Quantum bond vibrations in a C₂₂H₁₄ skeleton with five six-membered rings

In a Su–Schrieffer–Heeger model without Coulomb terms, 22 π electrons in all, each of spin ½, move on 22 carbon atoms, bonded along 1–2–3–4–5–6–7–8–9–10–11–12–13–8, 1–22–5, 4–9, 6–21–20–19–18–7, 11–17–16–15–14–12. The one-electron matrix h has −t on each of the 26 bonds, and each t is the coordinate of its own untruncated oscillator, with the potential (t − 1)²/κ and the quantum ω. In units of an unstrained bond's hopping, κ = 0.6 and ω = 0.05. Enclose the ground energy E, counted from the free oscillators' zero-point energy.

Bounds are rounded outwards (lower ones down, upper ones up), and both terms of a bond's energy are rounded so as to lower it. The tables' gaps come from the printed numbers.

At t = 1, det(x + h) = (x¹¹ + 4x¹⁰ − 5x⁹ − 33x⁸ − x⁷ + 94x⁶ + 30x⁵ − 118x⁴ − 39x³ + 66x² + 13x − 13)(x¹¹ − 4x¹⁰ − 5x⁹ + 33x⁸ − x⁷ − 94x⁶ + 30x⁵ + 118x⁴ − 39x³ − 66x² + 13x + 13). The occupied Hückel levels are −2.559, −2.222, −1.971, −1.722, −1.380, −1.316, −1.202, −1.095, −0.791, −0.714, −0.499, which give −30.942. A Lewis structure that doubles 1–22, 2–3, 4–5, 6–21, 7–18, 8–13, 9–10, 11–17, 12–14, 15–16, 19–20, at t = 1.6, gives E ≤ −11·2.6 = −28.6.

At any geometry the electrons' energy is at least −tr|X|, with X = h − μ, and tr|X| ≤ tr(A + XA⁻¹X)/2 for every matrix A > 0. That is quadratic in the t's, so H lies above a set of softened harmonic oscillators. For μ = 0 and a diagonal A, each atom adds −A/2. A bond gains −ct², with c the mean of 1/A on its two atoms, and its ground energy is −c/(1 − κc) + (ω/2)(√(1 − κc) − 1).
A = 2.1, as in McClelland's bound, gives E ≥ −22·1.05 − 26(0.6667 + 0.0039) = −40.5356. Better, take A = 2 on the 14 atoms with two bonds and 2.4 on the eight atoms with three bonds:
nine bonds of type 2–2: c = 1/2, 1 − κc = 7/10, energy −0.7143 − 0.0041
ten bonds of type 2–3: c = 11/24, 1 − κc = 29/40, energy −0.6322 − 0.0038
seven bonds of type 3–3: c = 5/12, 1 − κc = 3/4, energy −0.5556 − 0.0034
So E ≥ −(14·2 + 8·2.4)/2 − 9·0.7184 − 10·0.636 − 7·0.559 = −40.3386.

From above, relaxing the bonds to t = 1 + κp, with p the bond order, moves the levels to −3.40, −3.00, −2.72, −2.35, −1.89, −1.79, −1.62, −1.50, −1.12, −1.00, −0.75, at an elastic cost of 5.677. From the unrounded levels, that determinant gives E ≤ −36.600, and mixing in states with one phonon and one electron–hole pair gives E ≤ −36.637 (30 ms). The unrounded levels' HOMO–LUMO gap goes from 0.998 to 1.496. The tables give upper minus lower bound relative to the upper bound's gain over Hückel, here 5.695. The choice A = |X|, with μ at the Fermi level, makes the inequality exact at one geometry. At the relaxed one its diagonal is 1.85, 1.85, 1.81, 2.10, 2.10, 2.10, 2.10, 2.10, 2.10, 1.73, 2.14, 2.14, 1.73, 1.79, 1.85, 1.85, 1.79, 1.81, 1.85, 1.85, 1.81, 1.81. The first two rows are worked above, and each later bound is a separate certificate with a full matrix A.
A | E ≥ | gap
a number | −40.5356 | 68%
by number of bonds | −40.3386 | 65%
|X| with every t ≈ 1.36 | −36.802 | 2.9%
|X| at the relaxed geometry | −36.739 | 1.8%
optimized (10 ms) | −36.739 | 1.8%

At the relaxed geometry the comparison potential touches the true one and is convex, so for classical nuclei that geometry is the global minimum (to 10⁻⁶ in energy). The optimized A leaves frequencies of 0.71 to 0.87 times ω. Against the determinant it loses 0.139, 0.39% of that in the potential's minimum and 99.61% in zero-point energy, while the phonon admixture gains 0.037. Uncertified:
bonds | Hückel p | relaxed t | mean t in the lower bound
1–2, 19–20 | 0.64 | 1.38 | 1.38
1–22, 2–3, 18–19, 20–21 | 0.69 | 1.41 | 1.41
3–4, 5–22, 6–21, 7–18 | 0.61 | 1.37 | 1.37
4–5, 6–7 | 0.56 | 1.35 | 1.35
4–9, 5–6, 7–8 | 0.42 | 1.23 | 1.23
8–9 | 0.51 | 1.31 | 1.30
8–13, 9–10 | 0.66 | 1.41 | 1.41
10–11, 12–13 | 0.57 | 1.34 | 1.34
11–12 | 0.50 | 1.31 | 1.31
11–17, 12–14 | 0.55 | 1.32 | 1.32
14–15, 16–17 | 0.73 | 1.45 | 1.45
15–16 | 0.60 | 1.34 | 1.34

one change | range of relaxed t | E ≥, relaxed A | E ≥, optimized A | E ≤ | gap
ω = 0.03 | as above | −36.684 | −36.684 | −36.622 | 1.1%
ω = 0.3 | as above | −37.431 | −37.413 | −36.795 | 11%
ω = 0.5 | as above | −37.985 | −37.935 | −36.900 | 17%
ω = 1 | as above | −39.368 | −39.189 | −37.108 | 34%
κ = 0.1 | 1.04 to 1.07 | −31.910 | −31.910 | −31.890 | 2.1%
κ = 0.2 | 1.08 to 1.15 | −32.877 | −32.877 | −32.839 | 2.0%
κ = 0.3 | 1.12 to 1.22 | −33.843 | −33.843 | −33.787 | 2.0%
κ = 1.2 | 1.42 to 1.94 | −42.531 | −42.530 | −42.352 | 1.6%
κ = 1.5 | 1.49 to 2.19 | −45.432 | −45.430 | −45.220 | 1.5%